A one-dimensional cluster A₂B₂ with contact forces

The real line holds two bosons A of mass 1 and two bosons B of mass 3. H = Σpᵢ²/2mᵢ + Σgᵢⱼδ(xᵢ − xⱼ) over six pairs (ħ = 1), where g(AA) = 2, g(AB) = −1 and g(BB) = −2. Is A₂B₂ stable, and where is the bottom E of its spectrum?

Decimal bounds, including those on the margin of stability, are rounded outwards (lower ones down, upper ones up). Percentages come from the printed bounds.

A pair of reduced mass μ has the cusp exp(−κ|x|), with κ = −μg: κ(AA) = −2 × 1/2 = −1, κ(AB) = 1 × 3/4 = 3/4 and κ(BB) = 2 × 3/2 = 3. So AB is bound at −½ × 3/4 × 1 = −3/8 and B₂ is bound at −½ × 3 × 2 = −3.

Hall–Post: the internal kinetic energy is the sum of the pairs' relative ones with weights (mᵢ + mⱼ)/8, and each weight divides that pair's energy. Dropping the AA repulsion leaves E ≥ −4 × (3/8)/(1/2) − 3/(3/4) = −7.

Barta: E is at least the least Hψ/ψ of any positive ψ. The product ψ of the six cusps cancels every δ, and decays in each gap at the rate a = Σκ of the pairs spanning it. With vᵢ = −∂ᵢ ln ψ/mᵢ, the four orderings up to reflection have
ordering | a | v | Hψ/ψ = −Σ½mv² | probability
AABB | 1/2, 3, 9/2 | −1/2, −5/2, −1/2, 3/2 | −1/8 − 25/8 − 3/8 − 27/8 = −7 | 21/121
ABAB | 1/2, 7/2, 9/2 | −1/2, −1, −1, 3/2 | −1/8 − 3/2 − 1/2 − 27/8 = −11/2 | 18/121
ABBA | 1/2, 7/2, 1/2 | −1/2, −1, 1, 1/2 | −1/8 − 3/2 − 3/2 − 1/8 = −13/4 | 81/121
BAAB | 9/2, 7/2, 9/2 | −3/2, 1, −1, 3/2 | −27/8 − 1/2 − 1/2 − 27/8 = −31/4 | 1/121
The least value, in BAAB, proves E ≥ −31/4 = −7.7500. The probabilities go as 1/Πa, halved for ABBA and BAAB with no separate mirror image, and averaging gives E ≤ −47/11 ≤ −4.2727.

The v need not be a gradient. Squaring ∂ᵢ + mᵢvᵢ proves E ≥ −max Σ½mv² whenever the separation speeds of two neighbours, before and after their exchange, add up to at least −2g: −4 for AA, 2 for AB and 4 for BB. The optimum rounds to this, with v reversed and negated in mirror images.
ordering | v | Σ½mv²
AABB | 0, −1.84, −0.69, 1.31 | 4.9811
ABAB | −0.89, −1.04, −0.19, 1.4 | 4.9765
ABBA | −1.41, −1, 1, 1.41 | 4.9881
BAAB | −1.15, 1, −1, 1.15 | 4.9675
In AABB, for instance, AA has 2 × (−1.84) = −3.68, AB has 1.15 + 0.85 = 2 with ABAB and BB has 2 × 2 = 4. Hence E ≥ −4.9881.

For an upper bound, let the rate in a gap depend freely on the two groups that it separates: a = 0.95 for A–AB₂, 4.3 for B–A₂B, 2.7 for A₂–B₂ and 3.9 for AB–AB.
ordering | probability | v | Σ½mv² | contacts Σga
AABB | 0.2998 | −0.95, −1.75, −8/15, 43/30 | 5.491 | 1.9 − 2.7 − 8.6 = −9.4
ABAB | 0.2076 | −0.95, −59/60, −0.4, 43/30 | 5.063 | −0.95 − 3.9 − 4.3 = −9.15
ABBA | 0.4697 | −0.95, −59/60, 59/60, 0.95 | 3.803 | −0.95 − 7.8 − 0.95 = −9.7
BAAB | 0.0229 | −43/30, 0.4, −0.4, 43/30 | 6.323 | −4.3 + 7.8 − 4.3 = −0.8
The unrounded entries give E ≤ −4.6633, and sums of 3, 8 and 24 such functions, with identical particles told apart and then symmetrized, give −4.7312, −4.7487 and −4.7576 (1.5 s).

Against E ≤ −4.7576, relative gaps are 47% for Hall–Post, 63% for Barta and 4.7% for the unrounded v, whose bound is −4.9820 (10 ms). Dropping the AA repulsion lowers that to −5.777. Uncertified, the optimum's multipliers (and the trial state) give probability 0.311 (0.414) to ABBA, 0.454 (0.349) to AABB and 0.208 (0.217) to ABAB, the trial state's three likeliest orderings, while ⟨δ⟩ is 0.07 (0.29) for AA, 0.95 (0.96) for AB and 3.15 (3.13) for BB.

The same bound on the fragments gives thresholds of at least −4.3766 for A + AB₂, −3 for A₂ + B₂, −3/4 for AB + AB and at least −0.5770 for B + A₂B. So A₂B₂ is stable, by at least 0.3810, or about 8.0% of |E|.